A Delsarte–Yudin test of the axes through the vectors with 4 nonzero entries ±1 in 5 dimensions as a ground state of 1/r² on ℝP⁴

N = 40 undirected axes in ℝ⁵ act as classical particles. Two at an angle θ have the distance r = sin θ. The energy E sums 1/r² over all 780 pairs, and E₀ is its minimum. The candidate is the axes through the vectors in ℝ⁵ with 4 entries ±1 and any others 0, normalized.

Bounds are rounded outwards (lower ones down, upper ones up). Unlike other decimals, differences from a bound (also as percentages) use its printed value, and shares of the slack are rounded so that they add up.

A vector that shares j nonzero positions with a given one, i of them with the opposite sign, can be chosen in C(4, j) C(j, i) C(1, 4 − j) 2^(4 − j) ways, and the inner product is (j − 2i)/4. Opposite points share an axis, so the counts at ± each inner product are added and halved.

With t = cos²θ, a pair has f(t) = 1/(1 − t). The zonal polynomials of ℝP⁴ are P₁ = (5t − 1)/4, P₂ = (21t² − 14t + 1)/8, P₃ = (429t³ − 495t² + 135t − 5)/64, P₄ = (2431t⁴ − 4004t³ + 2002t² − 308t + 7)/128, … Decimals are calculated from unrounded values, and then rounded.
t | partners n | f | P₁ | P₂ | P₃ | P₄
0 | 3 | 1 | −1/4 | 1/8 | −5/64 | 7/128
1/16 | 24 | 16/15 | −11/64 | 53/2048 | 6589/262144 | −0.041954
1/4 | 4 | 4/3 | 1/16 | −19/128 | 289/4096 | 527/32768
9/16 | 8 | 16/7 | 29/64 | −59/2048 | −38219/262144 | −0.016064
So E/N = ½ Σ n f = 5483/210. The candidate's structure factors S_k = 1 + Σ n P_k are S₁ = 0, S₂ = 75/64, S₃ = 3971/8192, S₄ = 24375/262144, so it's a 1-design. Any configuration's S_k are sums of squares, and for h = Σ c_k P_k,
2E/N = 40c₀ − h(1) + Σ n (f − h) + Σ_(k≥1) c_k S_k.
A bound needs h ≤ f and c₁, c₂, … ≥ 0.

Interpolating f at its own 0, 1/16, 1/16, 1/4, 1/4, 9/16, 9/16 gives Newton coefficients 1, 16/15, 256/225, 1024/675, 4096/2025, 65536/14175, 1048576/99225, and h = 1.4355 + 2.6816 P₁ + 2.7878 P₂ + 2.0221 P₃ + 1.0382 P₄ + 0.34791 P₅ + 0.058265 P₆. It proves E₀/N ≥ 23.52, and misses the candidate by (c₂S₂ + c₃S₃ + c₄S₄ + c₅S₅ + c₆S₆)/2 ≈ 2.6.

In an ideal 3-design, the 39 partners would have Σt = 7, Σt² = 17/7, Σt³ = 19/21. Gauss quadrature puts them at the roots of 105t² − 42t + 1, that is at 0.0254, 0.3746, with weights 21.79, 17.21. Let h touch f nearby. The divided differences of f at 1/20, 1/20, 3/8, 3/8 are
order 0: 20/19, 20/19, 8/5, 8/5
order 1: 400/361, 32/19, 64/25
order 2: 640/361, 256/95
order 3: 1024/361
Newton's products expand as
t − 1/20 = 3/20 + (4/5) P₁
(t − 1/20)² = 191/2800 + (34/75) P₁ + (8/21) P₂
(t − 1/20)²(t − 3/8) = 4693/336000 + (587/4125) P₁ + (353/1365) P₂ + (64/429) P₃
So h = 1.3794 + 2.0938 P₁ + (231424/164255) P₂ + (65536/154869) P₃. The slack f − h = (1024/361)(t − 1/20)²(t − 3/8)²/(1 − t) is nonnegative on [0, 1). Hence E₀/N ≥ (40c₀ − h(1))/2 ≈ (40 × 1.3794 − 504/95)/2, and
24.93 ≤ E₀/N ≤ 26.11.

These bounds differ by 1.18, which is 38% of the 3.14 saved over random positions. Of the slack, 0.1% comes from t = 0, 0.1% from t = 1/16, 0.4% from t = 1/4, 20.4% from t = 9/16, 70.3% from S₂ and 8.7% from S₃. The candidate is not a ground state: numerical descent reaches a verified E/N ≤ 24.97, which is below the candidate's E/N by 1.14, or 97% of the gap. So 24.93 ≤ E₀/N ≤ 24.97.

Lower degrees give 23.7 (degree 1, contacts at 0.179) and 24.8 (degree 2, contacts at 0, 0.347).